4 fermions (3 up, 1 down) with Coulomb and linear forces in 3D

In the 3D continuum (ħ = 1), 4 fermions (3 up, 1 down) have H = Σ pᵢ²/2 + Σ (−1/rᵢⱼ + 5rᵢⱼ), with 6 pairs. Bound the lowest energy E at zero total momentum.

Final and intermediate bounds are rounded outwards (lower ones down, upper ones up), with their coefficients rounded in the safe direction. Gaps come from the printed numbers.

1. Hall and Post's identity. At zero total momentum Σ pᵢ² = Σ (pᵢ − pⱼ)²/4, so H is 1/2 of a sum over pairs of h = −∇² − 2/r + 10r. Total spin at least 1 makes at least 3·4·2/8 + 1 = 4 of the 6 pairs triplets on average, and those are odd in r. Odd levels lie higher, so that least number is the worst case.

2. A Coulomb envelope. Positive powers of r are convex in 1/r, so they lie above their tangents, and −∇² − g/r ≥ −g²/(2ℓ + 2)² at angular momentum ℓ.
Touching at r = 0.47, h ≥ −∇² + 9.4 − 4.209/r ≥ 9.4 − 4.209²/4 ≥ 4.971 for even pairs.
Touching at r = 0.86, h ≥ −∇² + 17.2 − 9.396/r ≥ 17.2 − 9.396²/16 ≥ 11.682 for odd pairs.
So E ≥ 4.971 + 2·11.682 ≥ 28.33.

3. Local energies. If φu > 0 and Q = r(h − ε)(φu)/φ ≥ 0, then h ≥ ε at that angular momentum, by Barta's inequality. The polynomial u is the series solution of Q = 0, cut off and rounded down.
Even pairs are lowest at ℓ = 0.
ε = 5.8, φ = exp(−3r): Q = −ru″ − (2 − 6r)u′ + (4 − 14.8r + 10r²)u.
Then u = 1 + 2r gives Q ≥ 5.2r − 19.6r² + 20r³ ≥ 0, as 19.6² ≤ 4·5.2·20.
ε = 6.4, φ = exp(−4r): Q = −ru″ − (2 − 8r)u′ + (6 − 22.4r + 10r²)u.
Then u = 1 + 3r + 3.26r² gives Q ≥ 0.04r + 14.52r² − 43.03r³ + 32.6r⁴ ≥ 0, as 43.03² ≤ 4·14.52·32.6.
ε = 6.66, φ = exp(−4.6r): Q = −ru″ − (2 − 9.2r)u′ + (7.2 − 27.82r + 10r²)u.
Then u = 1 + 3.6r + 5.20r² + 3.58r³ gives Q ≥ 0.02r + 0.008r² + 15.92r³ − 47.60r⁴ + 35.8r⁵ ≥ 0, as 47.60² ≤ 4·15.92·35.8.
Odd pairs are lowest at ℓ = 1.
ε = 12.3, φ = r·exp(−3.1r): Q = −ru″ − (4 − 6.2r)u′ + (10.4 − 21.91r + 10r²)u.
Then u = 1 + 2.6r gives Q ≥ 21.25r − 46.97r² + 26r³ ≥ 0, as 46.97² ≤ 4·21.25·26.
ε = 12.7, φ = r·exp(−3.8r): Q = −ru″ − (4 − 7.6r)u′ + (13.2 − 27.14r + 10r²)u.
Then u = 1 + 3.3r + 4.15r² gives Q ≥ 38.29r² − 79.64r³ + 41.5r⁴ ≥ 0, as 79.64² ≤ 4·38.29·41.5.
ε = 12.9, φ = r·exp(−4.3r): Q = −ru″ − (4 − 8.6r)u′ + (15.2 − 31.39r + 10r²)u.
Then u = 1 + 3.8r + 5.90r² + 4.54r³ gives Q ≥ 0.05r + 0.158r² + 38.93r³ − 83.52r⁴ + 45.4r⁵ ≥ 0, as 83.52² ≤ 4·38.93·45.4.
The first polynomials give E ≥ 5.8 + 2·12.3 = 30.4, and the last E ≥ 6.66 + 2·12.9 = 32.46.

4. A trial state. Fill the unit oscillator's orbitals, labelled by Cartesian quanta: (0,0,0) (1,0,0) (0,1,0) for spin up; (0,0,0) for spin down. The pair distribution follows from the form factors ⟨a|e^(ik·r)|b⟩, quoted without e^(−x/2), where x = k²/2. Each mode contributes the Laguerre polynomial Lₙ(y) on the diagonal, and the squared modulus (m!/n!)y^(n−m)[Lₘ^(n−m)(y)]² between m < n quanta, with y half the square of that component of k. The squared form factors between different orbitals average to x/3 for (0,0,0)(1,0,0), (0,0,0)(0,1,0); x²/15 for (1,0,0)(0,1,0).
Averaged over directions, the square of the diagonal form factors' sum is 16 − 16x/3 + 8x²/15.
Exchange removes the sum of all squared moduli, 3 + 8x²/15 (spin up) and 1 (spin down).
Halving the rest, Σ⟨e^(ik·rᵢⱼ)⟩ = (6 − 8x/3)e^(−x). By Fourier transformation, xʲe^(−x) adds to ⟨rˢ⟩ the Gaussian's value times (−s/2)(1 − s/2)…(j − 1 − s/2).
In Σ⟨1/rᵢⱼ⟩ the powers of x count as 1, 1/2 times √(2/π), which gives (6 − 4/3)·√(2/π) ≥ 3.7234.
In Σ⟨rᵢⱼ⟩ the powers of x count as 1, −1/2 times 2√(2/π), which gives (6 + 4/3)·2√(2/π) ≤ 11.703.
No particle can lose a quantum, so the centre of mass is in its ground state, and the relative motion has the oscillator energy 2 + 9/2 = 13/2, half of it kinetic.

5. The upper bound. Stretching that state by t gives ⟨H⟩ ≤ 13/(4t²) − 3.7234/t + 58.515t. At t = 0.44, E ≤ 34.08.

Result: 32.46 ≤ E ≤ 34.08. Relative to the trial state's kinetic energy, (13/4)/0.44² ≈ 16.8, the gaps are 34.2% (Coulomb envelope), 21.9% (first polynomial) and 9.6% (last polynomial). The pair's numerical solution, which guided each ε, would give 33.44 (uncertified).

Second case. 4 fermions (3 up, 1 down) have H = Σ pᵢ²/2 + Σ (−1/rᵢⱼ + 12rᵢⱼ), with 6 pairs.

1. Hall and Post's identity. At zero total momentum Σ pᵢ² = Σ (pᵢ − pⱼ)²/4, so H is 1/2 of a sum over pairs of h = −∇² − 2/r + 24r. Total spin at least 1 makes at least 3·4·2/8 + 1 = 4 of the 6 pairs triplets on average, and those are odd in r.

2. A Coulomb envelope.
Touching at r = 0.37, h ≥ −∇² + 17.76 − 5.2856/r ≥ 17.76 − 5.2856²/4 ≥ 10.775 for even pairs.
Touching at r = 0.65, h ≥ −∇² + 31.2 − 12.14/r ≥ 31.2 − 12.14²/16 ≥ 21.988 for odd pairs.
So E ≥ 10.775 + 2·21.988 ≥ 54.75.

3. Local energies.
Even pairs are lowest at ℓ = 0.
ε = 12.6, φ = exp(−4r): Q = −ru″ − (2 − 8r)u′ + (6 − 28.6r + 24r²)u.
Then u = 1 + 3r gives Q ≥ 13.4r − 61.8r² + 72r³ ≥ 0, as 61.8² ≤ 4·13.4·72.
ε = 13.5, φ = exp(−5.1r): Q = −ru″ − (2 − 10.2r)u′ + (8.2 − 39.51r + 24r²)u.
Then u = 1 + 4.1r + 5.988r² gives Q ≥ 0.002r + 33.265r² − 138.19r³ + 143.71r⁴ ≥ 0, as 138.19² ≤ 4·33.265·143.71.
ε = 13.8, φ = exp(−5.9r): Q = −ru″ − (2 − 11.8r)u′ + (9.8 − 48.61r + 24r²)u.
Then u = 1 + 4.9r + 9.53r² + 8.67r³ gives Q ≥ 0.05r + 0.073r² + 46.23r³ − 192.8r⁴ + 208.0r⁵ ≥ 0, as 192.8² ≤ 4·46.23·208.0.
Odd pairs are lowest at ℓ = 1.
ε = 22.7, φ = r·exp(−4r): Q = −ru″ − (4 − 8r)u′ + (14 − 38.7r + 24r²)u.
Then u = 1 + 3.5r gives Q ≥ 38.3r − 112r² + 84r³ ≥ 0, as 112² ≤ 4·38.3·84.
ε = 23.7, φ = r·exp(−5r): Q = −ru″ − (4 − 10r)u′ + (18 − 48.7r + 24r²)u.
Then u = 1 + 4.5r + 7.7r² gives Q ≥ 0.3r + 97.4r² − 267r³ + 184r⁴ ≥ 0, as 267² ≤ 4·97.4·184.
ε = 24.2, φ = r·exp(−5.7r): Q = −ru″ − (4 − 11.4r)u′ + (20.8 − 56.69r + 24r²)u.
Then u = 1 + 5.2r + 11.0r² + 11.6r³ gives Q ≥ 0.75r + 0.012r² + 139.2r³ − 393.7r⁴ + 278.4r⁵ ≥ 0, as 393.7² ≤ 4·139.2·278.4.
The first polynomials give E ≥ 12.6 + 2·22.7 = 58, and the last E ≥ 13.8 + 2·24.2 = 62.2.

4. A trial state. As in the last case.

5. The upper bound. Stretching that state by t gives ⟨H⟩ ≤ 13/(4t²) − 3.7234/t + 140.44t. At t = 0.334, E ≤ 64.90.

Result: 62.2 ≤ E ≤ 64.90. Relative to the trial state's kinetic energy, (13/4)/0.334² ≈ 29.1, the gaps are 34.9% (Coulomb envelope), 23.7% (first polynomial) and 9.3% (last polynomial). The pair's numerical solution would give 64.07 (uncertified).